Consistent marginals for a spin-(½, 3/2) Heisenberg strip with two sites, three triangles and one square per cell

Each cell n ∈ ℤ has spins aₙ and bₙ of lengths ½ and 3/2 (ħ = 1), and

H = Σₙ [aₙ·bₙ + bₙ·aₙ₊₁ + aₙ·aₙ₊₁ + aₙ·bₙ₊₁ + bₙ·aₙ₊₂].

Bound the ground-state energy per cell, e, by requiring a cluster's density matrix to look translation invariant.

Gaps and percentages come from the printed, rounded numbers, unless stated otherwise.

On the consecutive sites a₁, b₁, a₂, b₂, a₃, b₃ (written a₁…b₃), sharing each term equally among its copies gives

K = (1/3) (a₁·b₁ + a₂·b₂ + a₃·b₃) + (1/2) (b₁·a₂ + b₂·a₃ + a₁·a₂ + a₂·a₃ + a₁·b₂ + a₂·b₃) + b₁·a₃,

whose translates add up to H. The lowest sectors of K begin at −2.809 for total spin 1 (21 multiplets), −3.181 for 2 (25) and −3.5729 for 3 (20). So e ≥ −3.5729 (bounds are verified and rounded outwards). Averaged over translations, the true state has the same reduced density matrix (marginal) on a₁…b₂ and a₂…b₃, and minimizing ⟨K⟩ under that condition raises the bound to −3.5180. To see what matters, each row below requires one more operator to have the same mean on all its copies in the cluster. Each was picked for its gain and simplicity, from up to 13 tried at that step.

operator | copies' means in the previous optimal density matrix | e ≥ | part of the full gain so far | lost if only this row is dropped (from unrounded values)
{aₙ·bₙ, bₙ·bₙ₊₁} (anticommutator) | −4.22, −3.69 | −3.54661 | 48% | under 0.1%
aₙ·bₙ | −0.79, −0.87, −0.71 | −3.5283 | 81% | 27%
aₙ·bₙ₊₁ | −1.122, −1.057 | −3.5202 | 96% | 6%
aₙ·aₙ₊₁ | 0.212, 0.227 | −3.5181 | 99.8% | 4%

The multipliers of these conditions add terms that cancel between translates. Rounded, they give the certificate

K′ = 0.5 a₂·b₂ + 0.5 a₃·b₃ + 0.5 b₁·a₂ + 0.5 b₂·a₃ + 0.2 a₁·a₂ + 0.8 a₂·a₃ + 0.1 a₁·b₂ + 0.9 a₂·b₃ + b₁·a₃.

The multiplier of {aₙ·bₙ, bₙ·bₙ₊₁} rounds to zero. The lowest sectors of K′ begin at −2.975 for total spin 2, −3.51901 for 3 and −3.431 for 4. So e ≥ −3.5191. The last row's −3.5181 uses the multipliers before rounding, and the full −3.5180 uses all the conditions, in separate certificates.

Matrix-product states of bond dimension χ give e ≤ −3.028 (χ = 2), −3.181 (χ = 4), −3.219 (χ = 8) and −3.221 (χ = 16 to 32). The best product state found has −2.750, so the correlation energy is about 0.471. The table's three lower bounds impose no condition, equal means for the terms of H, and equal marginals. The gap from the third to −3.221 is given relative to the correlation energy.

best cluster tried of each length | states | no condition | terms of H | marginals | gap | time
b₁…b₃ | 256 | −3.528 | −3.526 | −3.526 | 65% | 0.2 s
a₁…b₃ | 512 | −3.5729 | −3.5181 | −3.5180 | 63% | 0.2 s
b₁…b₄ | 2048 | −3.377 | −3.258 | −3.255 | 7.2% | 0.7 s
a₁…b₄ | 4096 | −3.414 | −3.258 | −3.255 | 7.2% | 2 s

Hence −3.255 ≤ e ≤ −3.221. The lower bound comes from the marginals on a₁…b₄, by a separate certificate that is not printed. On a₁…b₄, operators outside H close 8% of the gap left at −3.258.

uncertified mean | optimum on 6 spins | on 8 | trial state
aₙ·bₙ | −0.781 | −0.864 | −0.864
bₙ·aₙ₊₁ | −0.781 | −0.863 | −0.864
aₙ·aₙ₊₁ | 0.226 | 0.240 | 0.233
aₙ·bₙ₊₁ | −1.091 | −0.883 | −0.863
bₙ·aₙ₊₂ | −1.091 | −0.884 | −0.863
{aₙ·bₙ, bₙ·bₙ₊₁} | −3.994 | −3.908 | −3.828

The optimum has entropy 2.81 bits on a₁…b₃ but 3.13 on a₁…b₂, a drop that no translation-invariant state can have.